Raising a lower bound a few operators at a time: two C–C π bonds and one C–F σ bond of fluoroacetylene with its C1–H bond stretched to 2.05 Å, in a state of higher spin

Fluoroacetylene (C₂HF, SMILES C#CF, with its heavy atoms numbered from the left), with its C1–H bond stretched from 1.05 to 2.05 Å. It lies along z. Bond lengths in Å: C1–C2 1.19; C2–F 1.28. We keep 6 electrons in 6 localized RHF/6-31G* orbitals, and freeze the other 16. Filled in the mean field: 1 = σ(C2–F), 2 = πx(C1–C2), 3 = πy(C1–C2). Empty: 4 = πx*(C1–C2), 5 = πy*(C1–C2), 6 = σ*(C2–F).

Let a_p and b_p remove an up and a down electron from orbital p, and E_pq = a_p†a_q + b_p†b_q. Then H = Σ h_pq E_pq + ½ Σ (pq|rs) (E_pq E_rs − δ_qr E_ps) is defined by these rounded integrals, with h_pq = h_qp and (pq|rs) = (qp|rs) = (rs|pq). Any others are set to zero. That can drop small repulsion integrals, apart from their mean field, which we add to h. With that and the rounding, this H is only a model of the active space. Energies are in millihartree.
h11 = −3672, h22 = −2531, h33 = −2531, h44 = −2217, h55 = −2217, h66 = −2368, h16 = −91, h24 = 242, h35 = 242
(11|11) = 950, (11|22) = 359, (11|33) = 359, (11|44) = 409, (11|55) = 409, (11|66) = 770, (22|22) = 500, (22|33) = 458, (22|44) = 493, (22|55) = 457, (22|66) = 396, (33|33) = 500, (33|44) = 457, (33|55) = 493, (33|66) = 396, (44|44) = 515, (44|55) = 475, (44|66) = 439, (55|55) = 515, (55|66) = 439, (66|66) = 704
(12|12) = 10, (13|13) = 10, (14|14) = 16, (15|15) = 16, (16|16) = 191, (23|23) = 21, (24|24) = 135, (25|25) = 14, (26|26) = 19, (34|34) = 14, (35|35) = 135, (36|36) = 19, (45|45) = 20, (46|46) = 36, (56|56) = 36
(11|16) = −140, (11|24) = −121, (11|35) = −121, (22|16) = 64, (22|24) = −4, (22|35) = −4, (33|16) = 64, (33|24) = −4, (33|35) = −4, (44|16) = 61, (44|24) = −9, (44|35) = −8, (55|16) = 61, (55|24) = −8, (55|35) = −9, (66|16) = −52, (66|24) = −124, (66|35) = −124
(12|14) = −11, (12|26) = 13, (12|46) = −17, (13|15) = −11, (13|36) = 13, (13|56) = −17, (14|26) = −15, (14|46) = 20, (15|36) = −15, (15|56) = 20, (16|24) = −28, (16|35) = −28, (23|45) = 18, (24|35) = 107, (25|34) = 14, (26|46) = −24, (36|56) = −24

Here we take a higher spin than the mean field has, and keep the same orbitals and geometry.

E₀ is the lowest energy of this finite-basis H for N↑ = 4 up and N↓ = 2 down electrons. Write u_p = a_p†a_p and d_p = b_p†b_p for the occupations. ⟨H⟩ is linear in the moments, the expectation values of normal-ordered products, which make up the reduced density matrices (RDMs). As H is real, we can take the state to be real, so that a product and its adjoint have the same moment. Minimizing ⟨H⟩ over all values of the moments that meet a chosen set of necessary conditions is a semidefinite program, and gives a lower bound (the variational 2-RDM method, or bootstrap).

The N-representability conditions that we impose are:
- Sum rules: ⟨(N↑ − 4)X⟩ = ⟨(N↓ − 2)X⟩ = 0, where X is 1, a_p†a_q or b_p†b_q.
- Box bounds: a product of occupations has a moment between 0 and 1, and any other moment is within ±0.5.
- ⟨A†A⟩ ≥ 0 for each single operator A that is a product of one or two creators or annihilators.
- The square O†O has ⟨O†O⟩ ≥ 0 for every real combination O of the operators in a chosen basis, so that their moment matrix ⟨A†B⟩ is positive semidefinite. It has a block for each way of changing N↑ and N↓: a†a (with b†b and 1), a†b, b†a, aa, ba, bb, a†a†, a†b†, b†b†, a, b, a† and b†. Complete blocks give the P (pair), Q (hole pair) and G (particle–hole) conditions.

This H is small enough to diagonalize, so we do that first. To make a trial state, we take the main kets of the exact lowest state, and optimize and round their amplitudes. This trial state, which we don't normalize, gives an upper bound. In its kets, pq creates the singlet pair a_p†b_q† + a_q†b_p†, pp creates a_p†b_p†, and a lone p creates a_p†.
ψ = 200|11 22 3 5⟩ + 200|11 33 2 4⟩ − 33|11 44 3 5⟩ − 33|11 55 2 4⟩ − 15|22 66 3 5⟩ − 15|33 66 2 4⟩ − 9|22 33 1 6⟩ − 4|14 33 2 6⟩ − 4|15 22 3 6⟩ − 3|12 46 3 5⟩ − 3|13 56 2 4⟩ + 3|22 55 1 6⟩ + 3|33 44 1 6⟩ + 3|44 66 3 5⟩ + 3|55 66 2 4⟩
Its energy is U ≈ −10685.455. The orbitals hold 1.99, 1.47, 1.47, 0.53, 0.53 and 0.01 electrons. By the gap we mean U minus the lower bound, and by a gain or loss a rise or fall of the lower bound. We also solve with complete blocks beforehand, and use that bound and E₀ to judge our progress and decide when to stop.

We start from 66 operators, and add 37 by a quick search that, after each solve, takes the candidate with the highest estimated gain per operator. That gives this basis:
Complete blocks: a†a†, a†b†, b†b†
Block a†a: a1†a6, a2†a4, a3†a5, a4†a2, a5†a3, u6, b2†b4, b3†b5, b4†b2, b5†b3, b6†b1, d6
Block ba: all but b2a1, b3a1, b4a1, b5a1, b6a1, b1a2, b3a2, b5a2, b1a3, b2a3, b4a3, b1a4, b3a4, b1a5 and b2a5
Block bb: b3b2, b4b2, b5b3, b5b4
The bound is then −10715.9.

At each step we look for single operators or small groups that would rule out the current minimizer, and shortlist them, mainly by cheap estimates that use ψ. We try each candidate by solving again, and keep the one that raises the bound most per operator. Those that we show or work through are picked afterwards: the winner, and a sample that favours large gains and violations. Choices are made before rounding, and ties or very near ties are broken arbitrarily. Gains, losses and computed bounds follow from the rounded gaps, so a very small gain or loss shows as zero. Moments, matrix entries, weights and other diagnostics are each rounded from unrounded values, so they can disagree in the last digits, or show as zero when small. Numbers are computed in floating point unless they are called proved. Proved bounds are rounded outwards, and the windows between them come from the printed numbers. By the minimizer we mean the optimal moments, taken near their analytic centre if they aren't unique.

The dual solution is a certificate: it writes ⟨H⟩ as the bound plus nonnegative terms, such as weighted squares. A term's slack is its value in ψ, so the slacks add up to the gap and show where the bound, or ψ, falls short. In a tight certificate, an operator's square can therefore have a large weight only if the operator nearly annihilates ψ. A certificate's split into squares isn't unique, so squares that we quote in different places can come from different splits. If a square averages to −v at the minimizer, forcing it up to zero should raise the bound by about kv²/2, where k is its stiffness. A new operator often gains more than that, since it allows other squares too. One extra solve gives the stiffness of every square: 1/k = gᵀ(∇²Φ)⁻¹g, where g is the gradient of that average with respect to the independent moments, and Φ = −μ Σ log det is the interior-point solver's barrier, summed over the blocks and scalar inequalities, at the central path's point with μ = gap/200.

Step 1. The gap is 30.4. We try 29 candidates, and show 10.
Slack in each block or other part of the certificate, leaving out any that rounds to zero: box bounds 0.1, single operators 0.3, a†a 6.1, ba 2.9, bb 0.1, a†a† 2.4, a†b† 14.1, b†b† 4.4.
Terms with most slack, taking at most one from each block: the square of b2†b4 + b3†b5 + 0.97 a2†a4 + 0.97 a3†a5 + … with weight 142 has 3.9; the square of a5†b1† − 0.75 a3†b1† + 0.61 a1†b5† − 0.46 a1†b3† + … with weight 121 has 2.9.
The off-diagonal moments that lower the minimizer's energy most, relative to ψ, are ⟨a1†b1†b6a6⟩ = −0.12 (−0.07 in ψ; coefficient 382 in ⟨H⟩, counting every term with this moment), ⟨d2b1†b6⟩ = −0.08 (0.00 in ψ; coefficient 102 in ⟨H⟩) and ⟨d3b1†b6⟩ = −0.08 (0.00 in ψ; coefficient 102 in ⟨H⟩).
add | lowest eigenvector of the enlarged matrix | eigenvalue −v | eigenvector's square in ψ | k | kv²/2 | gain
u1 | 0.5 a2†a4 + 0.5 a3†a5 + 0.4 b2†b4 − 0.06 u1 + … | −0.0032 | 0.0044 | 25000 | 0.1 | 0.5
a1†a5, b1†b5, b6†b5 | 0.7 b6†b5 + 0.5 a1†a5 + 0.4 b1†b5 | −0.11 | 0.008 | 190 | 1.1 | 0.8
b1†b6 | 0.7 b1†b6 + 0.5 b2†b4 + 0.5 b3†b5 − 0.1 a2†a4 + … | −0.064 | 0.0051 | 150 | 0.3 | 0.8
d4 | 0.7 d4 − 0.5 b3†b5 − 0.4 a1†a6 − 0.2 a3†a5 + … | −0.053 | 0.012 | 110 | 0.2 | 0.4
a1†b6, a4†b4, a5†b5 | 0.7 a1†b6 − 0.5 a4†b4 − 0.5 a5†b5 | −0.12 | 0.002 | 200 | 1.4 | 1.2
b4a1 | 0.7 b4a1 + 0.7 b6a4 − 0.2 b4a6 + 0.08 b2a6 + … | −0.088 | 0.0075 | 220 | 0.9 | 0.5
b5a1 | 0.7 b5a1 + 0.7 b6a5 − 0.2 b5a6 + 0.08 b3a6 + … | −0.088 | 0.0075 | 220 | 0.9 | 0.5
b6a1 | 0.7 b6a1 + 0.5 b4a4 + 0.5 b5a5 − 0.09 b6a6 + … | −0.036 | 0.0002 | 1900 | 1.2 | 1.6
b2a3 | 0.8 b5a4 + 0.6 b4a5 + 0.2 b2a3 | −0.013 | 0.0054 | 4600 | 0.4 | 0.4
b6b1 | 0.7 b6b1 − 0.5 b4b2 − 0.5 b5b3 | −0.089 | 0.0003 | 230 | 0.9 | 0.4
We keep b6a1, which takes a pair from σ(C2–F) and σ*(C2–F). Since b6a1 takes an electron from the nearly empty σ*(C2–F), it nearly annihilates ψ, and its square averages to only 0.0002 there. The new certificate has b6a1 in the square of b6a1 − 0.75 b6a6 + 0.4 b1a6 + 0.12 b4a4 + …, with weight 170, and its cross terms with b6a1 supply all of the coefficient 40 of ⟨a1†b6†b4a4⟩ in ⟨H⟩.

Step 2. The gap is 28.75. We try 48 candidates, and show 6.
Gains from some candidates: a1†a4 and b6†b4 → 0.39; b5a1 → 0.52; b4a3 → 0.01; b1a4 → 0.78; b6b1 → 0.46; b5b2 → 0.70.
A larger group can help where its members can't. So when progress is slow, we may also add many of a block's operators at once, and repeatedly drop those that the certificate needs least. Of the groups along the way that are small enough for one step (never over 14) and keep over 15% of the gain that the pruning starts with, we take the one that gains most per operator. Blocks that are hardly violated or lack fewer than four operators are left out. A dash means that the operators added gain too little to be worth pruning, or that pruning left no such group.
block | lowest eigenvalue if complete | missing operators | gain from all | group left by pruning | its gain | per operator
a†a | −0.22 | 61 | 18.57 | d1, b1†b6, d2, d3, d4, d5 | 9.69 | 1.62
a†b | −0.12 | 36 | 11.96 | a1†b2, a1†b3, a1†b4, a1†b5, a2†b5, a3†b4, a4†b3, a5†b2 | 3.03 | 0.38
b†a | −0.030 | 36 | 0.62 | – | – | –
ba | −0.082 | 14 | 6.11 | b1a4, b1a5 | 1.72 | 0.86
bb | −0.11 | 11 | 9.31 | b5b2, b4b3 | 5.41 | 2.71
We keep b5b2 and b4b3.

Step 3. The gap is 23.34. We try 30 candidates, and show 12.
(a) The minimizer has ⟨d4b1†b6⟩ = 0.10 (0.00 in ψ; coefficient 82 in ⟨H⟩), ⟨d5b1†b6⟩ = 0.10 (0.00 in ψ; coefficient 82 in ⟨H⟩), ⟨d4⟩ = 0.01, ⟨d5⟩ = 0.01, ⟨d6⟩ = 0.01, ⟨d1d6⟩ = 0 and ⟨d4d5⟩ = 0.00. For O = b1†b6 − 0.7 d4 − 0.7 d5,
⟨O†O⟩ = [⟨d6⟩ − ⟨d1d6⟩] + 0.49⟨d4⟩ + 0.49⟨d5⟩ − 1.4⟨d4b1†b6⟩ − 1.4⟨d5b1†b6⟩ + 0.98⟨d4d5⟩ = 0.01 + 0.00 + 0.00 − 0.14 − 0.14 + 0.00 = −0.27, against 0.019 in ψ.
Adding b1†b6, d4 and d5 would give the enlarged matrix the lowest eigenvalue −0.16, whose eigenvector's square has stiffness 180, which suggests a gain of 2.3. They gain 4.28, and separately they gain 0.45, 0.66 and 0.66.
(b) The minimizer has ⟨a1†b4†b6a4⟩ = −0.08 (0.00 in ψ; coefficient 40 in ⟨H⟩), ⟨a1†b5†b6a5⟩ = −0.08 (0.00 in ψ; coefficient 40 in ⟨H⟩), ⟨u1d6⟩ = 0.00, ⟨u4d4⟩ = 0.01, ⟨u5d5⟩ = 0.01 and ⟨a4†b5†b4a5⟩ = −0.01. For O = a1†b6 − 0.7 a4†b4 − 0.7 a5†b5,
⟨O†O⟩ = [⟨d6⟩ − ⟨u1d6⟩] + 0.49[⟨d4⟩ − ⟨u4d4⟩] + 0.49[⟨d5⟩ − ⟨u5d5⟩] + 1.4⟨a1†b4†b6a4⟩ + 1.4⟨a1†b5†b6a5⟩ − 0.98⟨a4†b5†b4a5⟩ = 0.010 + 0.000 + 0.000 − 0.112 − 0.112 + 0.010 = −0.204, against 0.005 in ψ.
Adding a1†b6, a4†b4 and a5†b5 would give eigenvalue −0.10 and stiffness 320, so we expect 1.6. They gain 1.35.
Gains from other candidates: b1†b6 → 0.45; d4 → 0.66; d5 → 0.66; b4a1 → 0.50; b3a2 → 0.36; b5a2 → 0.01; b4a3 → 0.01; b1a4 → 0.77; b1a5 → 0.77; b6b1 → 0.50.
We keep b1†b6, d4 and d5. The new certificate has d4 in the square of b3†b5 + 0.77 b2†b4 + 0.41 d4 − 0.24 a3†a5 + 0.19 a5†a3 + …, with weight 84, and its cross terms with d4 supply −3.2 of the coefficient −16 of ⟨d4a3†a5⟩ in ⟨H⟩.

Step 4. The gap is 19.06. We try 30 candidates, and show 10.
Slack by part: box bounds 0.1, single operators 0.4, a†a 3.0, ba 2.3, bb 0.3, a†a† 2.1, a†b† 10.6, b†b† 0.3.
Terms with most slack: the square of a5†b1† − 0.74 a3†b1† + 0.67 a1†b5† − 0.49 a1†b3† + … with weight 117 has 2.8; the square of a2†a4 + a3†a5 − 0.94 a1†a6 + 0.79 b2†b4 + … with weight 157 has 1.7.
Off the diagonal, the energy is lowered most by ⟨a1†b1†b6a6⟩ = −0.103 (−0.075 in ψ; coefficient 382 in ⟨H⟩), ⟨d1b2†b4⟩ = 0.024 (0.000 in ψ; coefficient −220 in ⟨H⟩), ⟨d1b3†b5⟩ = 0.024 (0.000 in ψ; coefficient −220 in ⟨H⟩) and ⟨u1b2†b4⟩ = 0.020 (0.000 in ψ; coefficient −242 in ⟨H⟩).
The minimizer has ⟨b1†b6†b4b2⟩ = 0.063 (0.00 in ψ; coefficient −4 in ⟨H⟩), ⟨d1d6⟩ = 0.00 and ⟨d2d4⟩ = 0. For O = b6b1 − b4b2,
⟨O†O⟩ = ⟨d1d6⟩ + ⟨d2d4⟩ − 2⟨b1†b6†b4b2⟩ = 0.000 + 0.000 − 0.126 = −0.126, against 0.001 in ψ.
Adding b6b1 would give eigenvalue −0.089 and stiffness 330, so we expect 1.3. It gains 0.50.
Other candidates:
add | eigenvector | −v | in ψ | k | kv²/2 | gain
1 | 0.7 a1†a6 + 0.4 b2†b4 + 0.4 b3†b5 − 0.04 + … | −0.0016 | 0.0026 | 33000 | 0.04 | 0.38
u1 | 0.6 a1†a6 + 0.4 b2†b4 + 0.4 b3†b5 − 0.05 u1 + … | −0.0022 | 0.0030 | 33000 | 0.08 | 0.49
a6†a1 | 0.9 b1†b6 − 0.3 d4 − 0.3 d5 + 0.09 a6†a1 + … | −0.0064 | 0.0042 | 11000 | 0.23 | 0.86
d1 | 0.6 a1†a6 + 0.5 b2†b4 + 0.5 b3†b5 − 0.05 d1 + … | −0.0022 | 0.0020 | 50000 | 0.12 | 0.53
a1†b6, a4†b4, a5†b5 | 0.7 a1†b6 − 0.5 a4†b4 − 0.5 a5†b5 | −0.083 | 0.0023 | 320 | 1.1 | 1.37
b5a1 | 0.7 b6a5 + 0.7 b5a1 + 0.03 b5a6 + … | −0.058 | 0.0076 | 320 | 0.54 | 0.48
b4a3 | 0.7 b5a4 − 0.6 b4a3 + 0.3 b4a5 | −0.020 | 0.013 | 52 | 0.01 | 0.02
b1a4 | 0.9 b4a6 − 0.3 b2a6 + 0.2 b1a4 + 0.1 b6a4 + … | −0.030 | 0.022 | 750 | 0.34 | 0.81
b1a5 | 0.9 b5a6 − 0.3 b3a6 + 0.2 b1a5 + 0.1 b6a5 + … | −0.030 | 0.022 | 750 | 0.34 | 0.81
We keep a6†a1, which moves an electron from σ(C2–F) to σ*(C2–F). To see why b1†b6 and a6†a1 go together, note that b1†b6|22 66 3 5⟩ = a6†a1|11 22 3 5⟩. These kets have amplitudes −15 and 200 in ψ, so they cancel in b1†b6 + 0.075 a6†a1. Its square averages to 0.00023 in ψ, against 0.0059 for b1†b6 alone. The new certificate has a6†a1 in the square of b1†b6 + 0.47 a1†a6 − 0.17 b2†b4 + 0.11 a6†a1 + …, with weight 423, and its cross terms with a6†a1 supply 92 of the coefficient 382 of ⟨a1†b1†b6a6⟩ in ⟨H⟩.

Step 5. The gap is 18.20. We try 31 candidates, and show 11.
(a) The minimizer has ⟨a4†b1†b4a6⟩ = −0.12 (−0.01 in ψ; coefficient 40 in ⟨H⟩), ⟨u4d1⟩ = 0.50 and ⟨u6d4⟩ = 0.000. For O = b4a6 + 0.2 b1a4,
⟨O†O⟩ = ⟨u6d4⟩ + 0.04⟨u4d1⟩ + 0.4⟨a4†b1†b4a6⟩ = 0.000 + 0.020 − 0.048 = −0.028, against 0.017 in ψ.
Adding b1a4 would give eigenvalue −0.033 and stiffness 710, so we expect 0.39. It gains 0.85.
(b) The minimizer has ⟨b1†b6†b4b2⟩ = 0.062 (0.00 in ψ; coefficient −4 in ⟨H⟩), ⟨d1d6⟩ = 0 and ⟨d2d4⟩ = 0. For O = b6b1 − b4b2,
⟨O†O⟩ = ⟨d1d6⟩ + ⟨d2d4⟩ − 2⟨b1†b6†b4b2⟩ = 0.000 + 0.000 − 0.124 = −0.124, against 0.001 in ψ.
Adding b6b1 would give eigenvalue −0.088 and stiffness 340, so we expect 1.3. It gains 0.50.
(c) The minimizer has ⟨u1u6⟩ = 0.016 (0.002 in ψ) and ⟨a1†b1†b6a6⟩ = −0.102 (−0.075 in ψ; coefficient 382 in ⟨H⟩). For A = a1†a6, B = a3†a5, C = b6†b1 and D = d1,
⟨A†A⟩ = ⟨u6⟩ − ⟨u1u6⟩ = 0.01170
⟨A†B⟩ = −⟨a1†a5†a6a3⟩ = −0.00437, ⟨B†B⟩ = ⟨u5⟩ − ⟨u3u5⟩ = 0.0136
⟨A†C⟩ = ⟨a1†b1†b6a6⟩ = −0.1020, ⟨B†C⟩ = ⟨a3†b1†b6a5⟩ = 0.0129, ⟨C†C⟩ = ⟨d1⟩ − ⟨d1d6⟩ = 0.973
⟨A†D⟩ = ⟨d1a1†a6⟩ = 0.0251, ⟨B†D⟩ = ⟨d1a3†a5⟩ = 0.006, ⟨C†D⟩ = 0, ⟨D†D⟩ = ⟨d1⟩ = 0.97
So O = A + 0.2B + 0.1C − 0.03D has ⟨O†O⟩ = −0.00036, against 0.0011 in ψ.
Adding d1 would give eigenvalue −0.0020 and stiffness 52000, so we expect 0.10. It gains 0.34.
Gains from other candidates: a1†b6 and a4†b4 → 0.37; a1†b6, a4†b4 and a5†b5 → 1.36; a1†b6 and a5†b5 → 0.37; a4†b4 and a5†b5 → 0.45; b4a1 → 0.49; b5a1 → 0.49; b5a2 → 0.02; b1a5 → 0.85.
We keep b1a4, which takes a pair from σ(C2–F) and πx*(C1–C2).

Step 6. The gap is 17.35. We try 30 candidates.
As a check, we then solve for each operator not yet in block ba, with these gains: b2a1 → 0.01; b3a1 → 0.01; b4a1 → 0.47; b5a1 → 0.53; b1a2 → 0.49; b3a2 → 0.43; b5a2 → 0.02; b1a3 → 0.01; b2a3 → 0.42; b4a3 → 0.02; b3a4 → 0.01; b1a5 → 1.18; b2a5 → 0.00.
The best of these is also the best of our candidates. We keep b1a5, which takes a pair from σ(C2–F) and πy*(C1–C2).

Step 7. The gap is 16.17. We try 28 candidates, and show 7.
Gains from some candidates: d1 → 0.33; a1†b6, a4†b4 and a5†b5 → 1.53; a4†b4 and a5†b5 → 0.45; b4a1 → 0.50; b5a1 → 0.50; b1a3 → 0.43; b6b1 → 0.46.
We again try pruning whole blocks.
block | lowest eigenvalue if complete | missing operators | gain from all | group left by pruning | its gain | per operator
a†a | −0.060 | 57 | 8.12 | d1, d2, d3 | 1.55 | 0.52
a†b | −0.092 | 36 | 8.31 | a2†b4, a2†b5, a2†b6, a3†b4, a3†b5, a3†b6, a4†b2, a4†b3, a4†b6, a5†b2, a5†b3, a5†b6 | 2.11 | 0.18
b†a | −0.011 | 36 | 0.13 | – | – | –
ba | −0.052 | 12 | 3.04 | b1a2, b3a2, b1a3, b2a3 | 1.61 | 0.40
bb | −0.082 | 9 | 0.73 | – | – | –
We keep d1, d2 and d3.

Step 8. The gap is 14.62. We try 24 candidates, and show 10.
(a) The minimizer has ⟨d1d4⟩ = 0.0016 (0.013 in ψ), ⟨d1d5⟩ = 0.0016 (0.013 in ψ), ⟨d1⟩ = 0.9792 (0.992 in ψ), ⟨u1⟩ = 0.9887, ⟨d4⟩ = 0.0120, ⟨d5⟩ = 0.0120, ⟨u1d1⟩ = 0.9779, ⟨u1d4⟩ = 0.0120, ⟨u1d5⟩ = 0.0120 and ⟨d4d5⟩ = 0. For O = u1 − d1 − 0.8 d4 − 0.8 d5,
⟨O†O⟩ = ⟨u1⟩ + ⟨d1⟩ + 0.64⟨d4⟩ + 0.64⟨d5⟩ − 2⟨u1d1⟩ − 1.6⟨u1d4⟩ − 1.6⟨u1d5⟩ + 1.6⟨d1d4⟩ + 1.6⟨d1d5⟩ + 1.28⟨d4d5⟩ = 1.9833 (diagonal) − 1.9891 (cross terms) = −0.0058, against 0.020 in ψ.
Adding u1 would give eigenvalue −0.0070 and stiffness 25000, so we expect 0.61. It gains 1.37.
(b) The minimizer has ⟨a1†b4†b6a4⟩ = −0.061 (0.00 in ψ; coefficient 40 in ⟨H⟩) and ⟨u4d6⟩ = 0.01. For O = b4a1 + b6a4,
⟨O†O⟩ = ⟨u1d4⟩ + ⟨u4d6⟩ + 2⟨a1†b4†b6a4⟩ = 0.012 + 0.010 − 0.122 = −0.100, against 0.016 in ψ.
Adding b4a1 would give eigenvalue −0.052 and stiffness 380, so we expect 0.51. It gains 0.45.
Gains from other candidates: a1†a5 and b6†b5 → 0.30; a1†b6 and a4†b4 → 0.39; a1†b6, a4†b4 and a5†b5 → 1.26; a1†b6 and a5†b5 → 0.39; b3a2 → 0.42; b1a3 → 0.45; b2a3 → 0.42; b6b1 → 0.39.
We keep u1, which counts the up electrons in σ(C2–F).

Step 9. The gap is 13.25. We try 23 candidates, and show 10.
(a) The minimizer has ⟨a1†b4†b6a4⟩ = −0.060 (0.00 in ψ; coefficient 40 in ⟨H⟩), ⟨a1†b5†b6a5⟩ = −0.060 (0.00 in ψ; coefficient 40 in ⟨H⟩), ⟨d4⟩ = 0.01, ⟨d5⟩ = 0.01, ⟨d6⟩ = 0.01, ⟨u1d6⟩ = 0.00, ⟨u4d4⟩ = 0.01, ⟨u5d5⟩ = 0.01 and ⟨a4†b5†b4a5⟩ = −0.01. For O = a1†b6 − 0.7 a4†b4 − 0.7 a5†b5,
⟨O†O⟩ = [⟨d6⟩ − ⟨u1d6⟩] + 0.49[⟨d4⟩ − ⟨u4d4⟩] + 0.49[⟨d5⟩ − ⟨u5d5⟩] + 1.4⟨a1†b4†b6a4⟩ + 1.4⟨a1†b5†b6a5⟩ − 0.98⟨a4†b5†b4a5⟩ = 0.010 + 0.000 + 0.000 − 0.084 − 0.084 + 0.010 = −0.148, against 0.005 in ψ.
Adding a1†b6, a4†b4 and a5†b5 would give eigenvalue −0.075 and stiffness 640, so we expect 1.8. They gain 1.58.
(b) The minimizer has ⟨u1d5⟩ = 0.01 and ⟨u5d6⟩ = 0.01. For O = b5a1 + b6a5,
⟨O†O⟩ = ⟨u1d5⟩ + ⟨u5d6⟩ + 2⟨a1†b5†b6a5⟩ = 0.010 + 0.010 − 0.120 = −0.100, against 0.016 in ψ.
Adding b5a1 would give eigenvalue −0.050 and stiffness 700, so we expect 0.88. It gains 0.38.
(c) The minimizer has ⟨b1†b6†b4b2⟩ = 0.047 (0.00 in ψ; coefficient −4 in ⟨H⟩), ⟨d1d6⟩ = 0 and ⟨d2d4⟩ = 0. For O = b6b1 − b4b2,
⟨O†O⟩ = ⟨d1d6⟩ + ⟨d2d4⟩ − 2⟨b1†b6†b4b2⟩ = 0.000 + 0.000 − 0.094 = −0.094, against 0.0005 in ψ.
Adding b6b1 would give eigenvalue −0.067 and stiffness 460, so we expect 1.0. It gains 0.37.
Gains from other candidates: a1†a5 and b6†b5 → 0.27; u3 → 0.18; u5 → 0.13; a1†b6 and a4†b4 → 0.35; b1a2 → 0.52; b3a2 → 0.41; b1a3 → 0.52.
We keep a1†b6, a4†b4 and a5†b5. Since a1†b6 takes an electron from the nearly empty σ*(C2–F), it nearly annihilates ψ, and its square averages to only 0.0061 there. The new certificate has a1†b6 in the square of a4†b4 + a5†b5 − 0.49 a1†b6, with weight 30, and its cross terms with a1†b6 supply 29 of the coefficient 40 of ⟨a1†b5†b6a5⟩ in ⟨H⟩.

Step 10. The gap is 11.67. We try 30 candidates, and show 5.
Slack by part: box bounds 0.2, single operators 0.9, a†a 1.3, a†b 0.1, ba 1.4, bb 0.3, a†a† 0.7, a†b† 6.6, b†b† 0.2.
Off the diagonal, the energy is lowered most by ⟨a1†b1†b6a6⟩ = −0.091 (−0.075 in ψ; coefficient 382 in ⟨H⟩), ⟨a2†b3†b5a4⟩ = −0.016 (0.000 in ψ; coefficient 214 in ⟨H⟩), ⟨a3†b2†b4a5⟩ = −0.016 (0.000 in ψ; coefficient 214 in ⟨H⟩) and ⟨a2†b1†b4a6⟩ = 0.09 (0.01 in ψ; coefficient −30 in ⟨H⟩).
Gains from some candidates: a2†b4 → 0.04; a2†b5, a3†b4 and a5†b2 → 0.35; b3a1 → 0.35; b1a2 → 0.42; b6b1 → 0.36.
We again try pruning whole blocks.
block | lowest eigenvalue if complete | missing operators | gain from all | group left by pruning | its gain | per operator
a†a | −0.045 | 53 | 3.62 | 1, u4, u5 | 0.58 | 0.19
a†b | −0.048 | 33 | 5.75 | a2†b4, a2†b5, a3†b4, a3†b5, a4†b2, a4†b3, a5†b2, a5†b3, a6†b1 | 4.56 | 0.51
b†a | −0.011 | 36 | 1.34 | b1†a6, b2†a2, b2†a4, b3†a3, b3†a5, b4†a2, b4†a4, b5†a3, b5†a5, b6†a1 | 1.32 | 0.13
ba | −0.037 | 12 | 2.32 | b1a2, b1a3 | 1.40 | 0.70
bb | −0.065 | 9 | 0.63 | – | – | –
We keep b1a2 and b1a3.

Step 11. The gap is 10.27. We try 31 candidates, and show 6.
Terms with most slack: the square of a1†b2† − 0.53 a1†b4† − 0.28 a4†b1† + 0.24 a2†b1† + … with weight 101 has 1.1; the square of b5a6 − 0.91 b3a6 + 0.26 b6a5 − 0.18 b6a3 + … with weight 122 has 1.0; the square of b2†b4 + b3†b5 + 0.21 a2†a4 + 0.21 a3†a5 + … with weight 345 has 0.6.
Gains from some candidates: a5†a1, b1†b5 and b3†b6 → 0.07; a2†b4 → 0.05; a4†b2 → 0.15; b2a1 → 0.14; b5a1 → 0.03; b6b1 → 0.28.
We again try pruning whole blocks.
block | lowest eigenvalue if complete | missing operators | gain from all | group left by pruning | its gain | per operator
a†a | −0.036 | 53 | 2.23 | a2†a5, a3†a4, b4†b3, b5†b2 | 0.54 | 0.14
a†b | −0.041 | 33 | 4.67 | a2†b5, a3†b4, a3†b5, a4†b2, a4†b3, a5†b2, a5†b3, a6†b1 | 3.39 | 0.42
b†a | −0.011 | 36 | 0.68 | – | – | –
ba | −0.037 | 10 | 0.92 | b2a1, b3a1, b3a2, b2a3 | 0.68 | 0.17
bb | −0.054 | 9 | 0.39 | – | – | –
We keep a2†b5, a3†b4, a3†b5, a4†b2, a4†b3, a5†b2, a5†b3 and a6†b1.

Step 12. The gap is 6.88. We try 26 candidates, and show 9.
Slack by part: single operators 0.3, a†a 1.2, a†b 0.5, ba 2.0, bb 0.2, a†a† 0.5, a†b† 2.0, b†b† 0.2.
Off the diagonal, the energy is lowered most by ⟨a1†b1†b6a6⟩ = −0.085 (−0.075 in ψ; coefficient 382 in ⟨H⟩), ⟨u1b2†b4⟩ = 0.005 (0.000 in ψ; coefficient −242 in ⟨H⟩) and ⟨d1a1†a6⟩ = 0.024 (0.019 in ψ; coefficient −280 in ⟨H⟩).
add | eigenvector | −v | in ψ | k | kv²/2 | gain
u3 | 0.5 b2†b4 + 0.5 u3 − 0.4 d6 + 0.3 d5 + … | −0.0020 | 0.00045 | 15000 | 0.03 | 0.06
b1†b3, b5†b6 | 0.7 b1†b3 − 0.7 b5†b6 | −0.017 | 0.0051 | 200 | 0.03 | 0.03
a1†b1 | 0.7 a1†b1 − 0.6 a4†b4 − 0.4 a5†b5 − 0.3 a3†b5 + … | −0.00077 | 0.00071 | 11000 | <0.01 | 0.00
a2†b4 | 0.7 a2†b4 + 0.7 a5†b5 − 0.1 a1†b6 − 0.09 a5†b3 + … | −0.022 | 0.0005 | 88 | 0.02 | 0.28
a3†b2 | 0.8 a3†b2 − 0.6 a3†b4 + 0.05 a4†b3 + 0.03 a5†b2 + … | −0.0018 | 0.00007 | 6100 | 0.01 | 0.00
a5†b4 | 0.8 a5†b4 + 0.6 a5†b2 − 0.09 a3†b4 − 0.07 a4†b3 + … | −0.0026 | 0.00023 | 3400 | 0.01 | 0.02
b2a1 | 0.7 b4a6 + 0.5 b2a6 + 0.4 b6a4 − 0.06 b2a1 + … | −0.0014 | 0.0026 | 9800 | 0.01 | 0.05
b3a1 | 0.7 b5a6 + 0.5 b3a6 + 0.4 b6a5 − 0.06 b3a1 + … | −0.0015 | 0.0020 | 13000 | 0.01 | 0.06
b6b1 | 0.7 b6b1 − 0.5 b5b3 − 0.5 b4b2 | −0.029 | 0.0003 | 690 | 0.29 | 0.14
We keep a2†b4, which moves an electron from πx*(C1–C2) to πx(C1–C2) and flips its spin. Note that a2†b4|11 44 3 5⟩ = −a4†b2|11 22 3 5⟩. These kets have amplitudes −33 and 200 in ψ, so they cancel in a2†b4 − 0.17 a4†b2. Its square averages to 0.00017 in ψ, against 0.013 for a2†b4 alone. The new certificate has a2†b4 in the square of a2†b4 − 0.89 a4†b4 + 0.59 a3†b5 − 0.19 a4†b2 + 0.06 a6†b1 + …, with weight 96, and its cross terms with a2†b4 supply −11 of the coefficient −30 of ⟨a2†b1†b4a6⟩ in ⟨H⟩.

With 27 operators added, the bound is −10692.06 and the gap is 6.60. We stop here to keep the program small.

Gains from completing one block: a†a → 1.38; a†b → 1.00; b†a → 1.14; aa → 0.00; ba → 0.24; bb → 0.23.
Completing every block, which gives all of P, Q and G, would leave a gap of 3.23. Adding the T1 and T2 conditions as well, ⟨O†O + OO†⟩ ≥ 0 for every cubic O, would leave 0.634.

To see which of the first 11 choices still matter, we take each out of the final basis in turn:
operators | gain when added | loss if removed now
b6a1 | 1.6 | 0.43
b5b2, b4b3 | 5.41 | 0.21
b1†b6, d4, d5 | 4.28 | 6.53
a6†a1 | 0.86 | 0.85
b1a4 | 0.85 | 0.67
b1a5 | 1.18 | 0.67
d1, d2, d3 | 1.55 | 4.03
u1 | 1.37 | 2.52
a1†b6, a4†b4, a5†b5 | 1.58 | 3.80
b1a2, b1a3 | 1.40 | 0.51
a2†b5, a3†b4, a3†b5, a4†b2, a4†b3, a5†b2, a5†b3, a6†b1 | 3.39 | 3.62

Call an orbital full if it holds over 1.5 electrons in ψ, empty if under 0.5, and otherwise half-full. This is what the bound loses when a whole class of operators is taken out of the basis, leaving aside the constant and any linear operators:
takes electrons from | puts them into | operators | loss
full | full | 2 | 3.97
empty | full | 3 | 12.61
half-full | half-full | 22 | 136.3
full | empty | 3 | 7.70
empty | empty | 2 | 1.45
full, full | – | 1 | 0.96
empty, full | – | 2 | 0.98
full, half-full | – | 4 | 1.22
half-full, half-full | – | 16 | 82.4
empty, half-full | – | 8 | 103.0
empty, empty | – | 1 | 62.5
– | full, half-full | 16 | 143.3
– | empty, full | 4 | 9.00
– | half-full, half-full | 28 | 98.1
– | empty, half-full | 16 | 47.7
– | full, full | 1 | 11.10
– | empty, empty | 1 | 0.98

A cheaper search takes the candidate with the highest score per operator at each step, without trying the others. Let −v be the lowest eigenvalue that the candidate's block would have at the minimizer, and s the average in ψ of that eigenvector's square. From the same start, each score picks up to 13 operators, and stops sooner if it finds no candidate that fits. These are its picks, and the gap after each:
By the violation v: b6b1 → 30.0; b4a1 → 29.38; b5a1 → 28.63; b5b2 → 28.02; b1†b6 → 27.47; d4 → 25.94; d5 → 24.42; b4a3 → 24.38; b6a1 → 22.84; b4b3 → 17.51; b1a4 → 16.76; b1a5 → 15.41; b5a2 → 15.37.
By the relative violation v/(v + s): b5b2 → 29.85; b6b1 → 29.31; b6a1 → 27.57; b4b3 → 22.84; b4a1 → 22.34; b5a1 → 21.77; b1†b6 → 21.42; d4 → 20.28; d5 → 17.53; b3a2 → 17.08; b2a3 → 16.83; b5a2 → 16.77; b4a3 → 16.71.
By their product v²/(v + s): b6b1 → 30.0; b4a1 → 29.38; b5a1 → 28.63; b5b2 → 28.02; b1†b6 → 27.47; b4b3 → 22.98; d4 → 21.86; d5 → 19.15; b6a1 → 17.53; b1a4 → 16.78; b1a5 → 15.42; b5a2 → 15.41; b4a3 → 15.37.
The search above, which also added many operators at once and pruned them, left 13.25 after 13 operators.

The sum-of-squares certificate for the conditions that we chose, rounded to rational numbers and verified in exact arithmetic, proves E₀ ≥ −10692.06. These are some of its main squares:
weight | operator | slack
643 | a1†b6 − 0.08 a6†b1 − 0.03 a4†b4 − 0.03 a5†b5 + … | 0.1
483 | a1†a6 + 0.35 b1†b6 − 0.2 u1 + 0.2 d2 + … | 0.2
367 | b1†b6 + 0.28 d2 + 0.28 d3 + 0.25 d4 + … | 0.2
251 | u1 − 0.78 d4 − 0.78 d5 − 0.77 d2 + … | 0.1
184 | b3†b5 + 0.99 b2†b4 + 0.32 a3†a5 + 0.27 a2†a4 + … | 0.4
18 | a4†b2 − 0.95 a5†b3 − 0.31 a2†b4 + … | 0.04
Note that a1†b6|22 66 3 5⟩ = −a6†b1|11 22 3 5⟩. These kets have amplitudes −15 and 200 in ψ, so they cancel in a1†b6 − 0.075 a6†b1. Its square averages to 0.00044 in ψ, against 0.0061 for a1†b6 alone.

With the trial state, we have proved −10692.06 ≤ E₀ ≤ −10685.45, a window of 6.61. Our earlier diagonalization gave E₀ ≈ −10686.07, so the lower bound is off by 5.99 and the upper by 0.62.